Casimir inequalities for a spin-1 Heisenberg strip with four sites, one square and two pentagons per cell

Each cell n ∈ ℤ has spins aₙ, bₙ, cₙ and dₙ of length 1 (ħ = 1), and

H = Σₙ [3 (aₙ·bₙ + aₙ·cₙ + cₙ·aₙ₊₁ + aₙ·dₙ + bₙ·aₙ₊₁) + 2 dₙ·bₙ₊₁].

Bound the ground-state energy per cell, e, in exact rationals by adding angular momenta.

Bounds and percentage ranges are rounded outwards (lower ends down, upper ends up), but a fraction's decimal after ≈ is rounded to the nearest. The gap and percentages come from the printed bounds.

Averaged over n, let x = ⟨aₙ·bₙ⟩, y = ⟨aₙ·cₙ⟩, z = ⟨cₙ·aₙ₊₁⟩, u = ⟨aₙ·dₙ⟩, v = ⟨bₙ·aₙ₊₁⟩ and w = ⟨dₙ·bₙ₊₁⟩, so that e = 3x + 3y + 3z + 3u + 3v + 2w. A block here is two groups of spins, with one coupling inside each and one between them. The pairs in a group of total length A add up to [A(A + 1) − Σs(s + 1)]/2, and groups of lengths A ≥ B have a scalar product in [−B(A + 1), AB]. A block's lowest level is a linear inequality on the means, and a linear program combines these.

Single bonds give x ≥ −2, y ≥ −2, z ≥ −2, u ≥ −2, v ≥ −2 and w ≥ −2, so e ≥ −6 − 6 − 6 − 6 − 6 − 4 = −34.

Blocks of three spins:
- a₂·(c₁ + b₂) ≥ −1×(2 + 1), so x + z ≥ −3 (the last optimum had −4).
- a₁·(b₁ + d₁) ≥ −1×(2 + 1), so x + u ≥ −3 (was −4).
- b₂·(d₁ + a₂) ≥ −1×(2 + 1), so x + w ≥ −3 (was −4).
- a₂·(b₁ + c₂) ≥ −1×(2 + 1), so y + v ≥ −3 (was −4).
- a₂·(c₁ + d₂) ≥ −1×(2 + 1), so z + u ≥ −3 (was −4).
Then e = (1/2)(x + z) + (1/2)(x + u) + 2(x + w) + 3(y + v) + (5/2)(z + u) ≥ −3/2 − 3/2 − 6 − 9 − 15/2 = −51/2 = −25.5. An optimal point is x = −3/2, y = −3/2, z = −3/2, u = −3/2, v = −3/2, w = −3/2.

Blocks of four spins:
- a₁·(b₁ + c₁ + d₁) ≥ −1×(3 + 1), so x + y + u ≥ −4 (was −9/2).
- a₂·(b₁ + b₂ + c₂) ≥ −1×(3 + 1), so x + y + v ≥ −4 (was −9/2).
- a₂·(b₁ + c₁ + b₂) ≥ −1×(3 + 1), so x + z + v ≥ −4 (was −9/2).
- b₂·(d₁ + a₂ + a₃) ≥ −1×(3 + 1), so x + v + w ≥ −4 (was −9/2).
- a₂·(c₁ + c₂ + d₂) ≥ −1×(3 + 1), so y + z + u ≥ −4 (was −9/2).
- a₂·(b₁ + c₁ + d₂) ≥ −1×(3 + 1), so z + u + v ≥ −4 (was −9/2).
Then e = (1/3)(x + y + u) + (1/3)(x + y + v) + (1/3)(x + z + v) + 2(x + v + w) + (7/3)(y + z + u) + (1/3)(z + u + v) ≥ −4/3 − 4/3 − 4/3 − 8 − 28/3 − 4/3 = −68/3 ≈ −22.6667. An optimal point is x = −4/3, y = −4/3, z = −4/3, u = −4/3, v = −4/3, w = −4/3.

Blocks of five spins:
- a₂·(c₁ + b₂ + c₂ + d₂) ≥ −1×(4 + 1), so x + y + z + u ≥ −5 (was −16/3).
- a₂·(b₁ + c₁ + c₂ + d₂) ≥ −1×(4 + 1), so y + z + u + v ≥ −5 (was −16/3).
Then e = (x + y + z + u) + 2(x + v + w) + (y + z + u) + (y + z + u + v) ≥ −5 − 8 − 4 − 5 = −22. An optimal point is x = −1, y = −1, z = −2, u = −1, v = −1, w = −2. Such blocks of six gain nothing in x, y, z, u, v and w alone.

All two-group blocks of up to six among seven consecutive spins (ordered a₁, b₁, c₁, d₁, a₂, …), with 24 unknowns, give e ≥ −18.9593 from 22 inequalities, a separate certificate that is not printed.

From above, take products of blocks in which two groups at full length are coupled to their least total spin. The projection theorem gives the moments, and a bond between blocks has their product. Periods of 1 and 2 cells were searched.
- Single spins, repeated every cell: point a₁ up and b₁, c₁, d₁ down. Then x = −1, y = −1, z = −1, u = −1, v = −1 and w = 1, so e ≤ −13.
- Pairs: nothing lower was found.
- Up to five spins, repeated every two cells: couple b₁ + b₂ + c₂ + d₂ (spin 4) with a₂ to total spin 3, pointing down, so that, for example, ⟨b₁·a₂⟩ = −5/4, ⟨bᶻ₁⟩ = −15/16 and ⟨aᶻ₂⟩ = 3/4; point a₁ up and c₁, d₁ down. Then x = (−15/16 − 5/4)/2 = −35/32, y = (−1 − 5/4)/2 = −9/8, z = (−3/4 − 15/16)/2 = −27/32, u = (−1 − 5/4)/2 = −9/8, v = (−5/4 − 15/16)/2 = −35/32 and w = (15/16 + 225/256)/2 = 465/512, so e ≤ −3591/256 ≈ −14.0273.

Numerically, locally translation-invariant density matrices on 7 spins certify e ≥ −18.220 (0.3 s for the best cluster tried), and a matrix-product state of bond dimension 32 certifies e ≤ −17.484 (2 s). The gap between the rational bounds −18.9593 (from all two-group blocks) and −3591/256 is 4.93, about 28% of |e| ≈ 17.484. By the numerical bounds, the rational lower bound's own error is 14 to 30% of that gap.

The matrix-product state has x = −0.80268, y = −1.08425, z = −1.07846, u = −1.00948, v = −1.12446 and w = −1.09344 (uncertified). Its excess over −22 is the sum of each inequality's slack times its multiplier:

inequality | slack | multiplier | product
x + y + z + u ≥ −5 | 1.02513 | 1 | 1.0251
x + v + w ≥ −4 | 0.97942 | 2 | 1.9588
y + z + u ≥ −4 | 0.82781 | 1 | 0.8278
y + z + u + v ≥ −5 | 0.70335 | 1 | 0.7034

These products, from the rounded means, add up to 4.5151.